The monomer–dimer gas on a three-dimensional net with coordination 4 and 5

The infinite net has sites A, B, C and D in each cell (r₁,r₂,r₃). The bonds are A–B(0,1,0), A–B(−1,1,0), A–C, A–C(0,0,−1), B–D, B–D(0,0,−1), C–D, C–D(−1,0,0), C–D(0,0,−1) and their translates, where a bare letter means cell 0. Dimers cover bonds, no two sharing a site, with activity z = 1/2. Bound the pressure p = lim (ln Z)/N per site.

Bounds are rounded outwards (lower ones down, upper ones up). Gaps and percentages come from the printed numbers.

By Heilmann–Lieb the matching polynomial's roots are real, with squares x ≤ 4(5 − 1) = 16. So p is the mean of g(x) = ½ ln(1 + (1/2)x), whose derivatives alternate in sign. By Godsil, ⟨xᵏ⟩ counts closed walks of length 2k on the tree of self-avoiding paths.

From A or B, the paths of 1, 2, … steps number 4, 14, 52, 184, 634, and the closed walks of 2, 4, … steps 4, 4² + 2×3 + 2×4 = 30, 4³ + 2×4×14 + 2×3² + 2×4² + 52 = 278, then 2874 and 31730.
From C or D, the paths of 1, 2, … steps number 5, 18, 62, 212, 744, and the closed walks of 2, 4, … steps 5, 5² + 2×3 + 3×4 = 43, 5³ + 2×5×18 + 2×3² + 3×4² + 62 = 433, then 4711 and 53709.
With two rings of 4 bonds per cell, the mean first departs from that on the tree of all non-reversing paths at k = 4: 7593/2 − 8×2/4 = 7585/2.

For k = 0, 1, …, the moments mₖ = ⟨xᵏ⟩ begin 1, 9/2, 73/2, 711/2, 7585/2, 85439/2, 997699/2, 11952131/2. The means of (16 − x)xᵏ begin 23/2, 71/2, 457/2, 3791/2, 35921/2, 369325/2.

A Gauss, Radau or Lobatto rule replaces the spectrum by a few weighted nodes with the same moments up to order K, fixing none, one or both ends of x's range as nodes. The others are the roots of a polynomial that is orthogonal under the weight which vanishes at those ends. The rule integrates a Hermite interpolant of g, whose remainder has one sign, so rules with a node at 0 give lower bounds and the others upper bounds.
K = 1: Lobatto gives (23/32) g(0) + (9/32) g(16), so p ≥ 0.308.
   Gauss gives g(9/2), so p ≤ 0.590.
K = 2: Radau gives (65/146) g(0) + (81/146) g(73/9), so p ≥ 0.449.
   Radau gives (529/594) g(71/23) + (65/594) g(16) ≈ 0.416 + 0.120, so p ≤ 0.536.
K = 3: Lobatto gives 0.3740 g(0) + 0.5767 g(457/71) + 0.04925 g(16) ≈ 0 + 0.415 + 0.054, so p ≥ 0.469.
   Gauss, from the roots of 13x² − 153x + 214, gives 0.6624 g(1.622) + 0.3376 g(10.15) ≈ 0.1967 + 0.3045, so p ≤ 0.502.
K = 4: Radau, from the roots of 535x² − 8181x + 24092, gives 0.2825 g(0) + 0.4933 g(3.982) + 0.2242 g(11.31) ≈ 0 + 0.270 + 0.212, so p ≥ 0.482.
   Radau, from the roots of 2735x² − 27373x + 30156, gives 0.5899 g(1.260) + 0.3868 g(8.748) + 0.02328 g(16) ≈ 0.144 + 0.325 + 0.026, so p ≤ 0.495.
K = 5: Lobatto, from the roots of 7539x² − 102238x + 255527, gives 0.2524 g(0) + 0.46496 g(3.3046) + 0.271500 g(10.2566) + 0.01118 g(16) ≈ 0 + 0.22677 + 0.24610 + 0.01228, so p ≥ 0.4851.
   Gauss, from the roots of 6805x³ − 127945x² + 587558x − 393196, gives 0.4717 g(0.8039) + 0.36905 g(5.9813) + 0.1592 g(12.02) ≈ 0.0797 + 0.2554 + 0.1550, so p ≤ 0.4901.
K = 6: Radau, from the roots of 393196x³ − 8765163x² + 54936197x − 84522572, gives 0.2065 g(0) + 0.3937 g(2.288) + 0.2808 g(7.533) + 0.1190 g(12.47) ≈ 0 + 0.1501 + 0.2193 + 0.1177, so p ≥ 0.4871.
   Radau, from the roots of 4127092x³ − 70579869x² + 286121475x − 161105668, gives 0.43132 g(0.66922) + 0.364657 g(5.1872) + 0.198658 g(11.245) + 0.00536648 g(16) ≈ 0.06225 + 0.23323 + 0.18778 + 0.00590, so p ≤ 0.4892.

Gaps are relative to the last row's midpoint, p ≈ 0.488, and some odd K are skipped.
K | p ≥ | p ≤ | gap/p
6 | 0.4871 | 0.4892 | 0.43%
7 | 0.48751 | 0.48837 | 0.18%
8 | 0.48784 | 0.48821 | 0.076%
10 | 0.487972 | 0.488041 | 0.014%
12 | 0.487996 | 0.488010 | 0.0029%
14 | 0.4880010 | 0.4880037 | 0.00055%
These rules and 14 exact moments took 4 s. The Mayer series begins 9/8 − 73/32 + 237/32 − 7585/256 ≈ −23.38, with growing terms. At K = 8, knowing only x ≤ 32 gives p ≤ 0.48829, and having no ceiling p ≤ 0.48837, which multiply the gap by 1.2 and 1.4.

The covered share of the sites is ρ = ⟨zx/(1 + zx)⟩. Its derivatives in x alternate too, and the rules without the top node are Padé approximants. These are the first few.
ρ ≤ 9z/(2 + 9z) ≤ 0.6924
ρ ≥ 81z/(18 + 146z) ≥ 0.4450
ρ ≤ (117z + 428z²)/(26 + 306z + 428z²) ≤ 0.5787
ρ ≥ (4815z + 34574z²)/(1070 + 16362z + 48184z²) ≥ 0.5188
ρ ≤ (61245z + 654740z² + 786392z³)/(13610 + 255890z + 1175116z² + 786392z³) ≤ 0.5484
K = 14 gives 0.539044 ≤ ρ ≤ 0.539073. The Bethe approximation, which ignores rings, gives p ≈ 0.48784, and that lies 0.033% of p below the lower bound.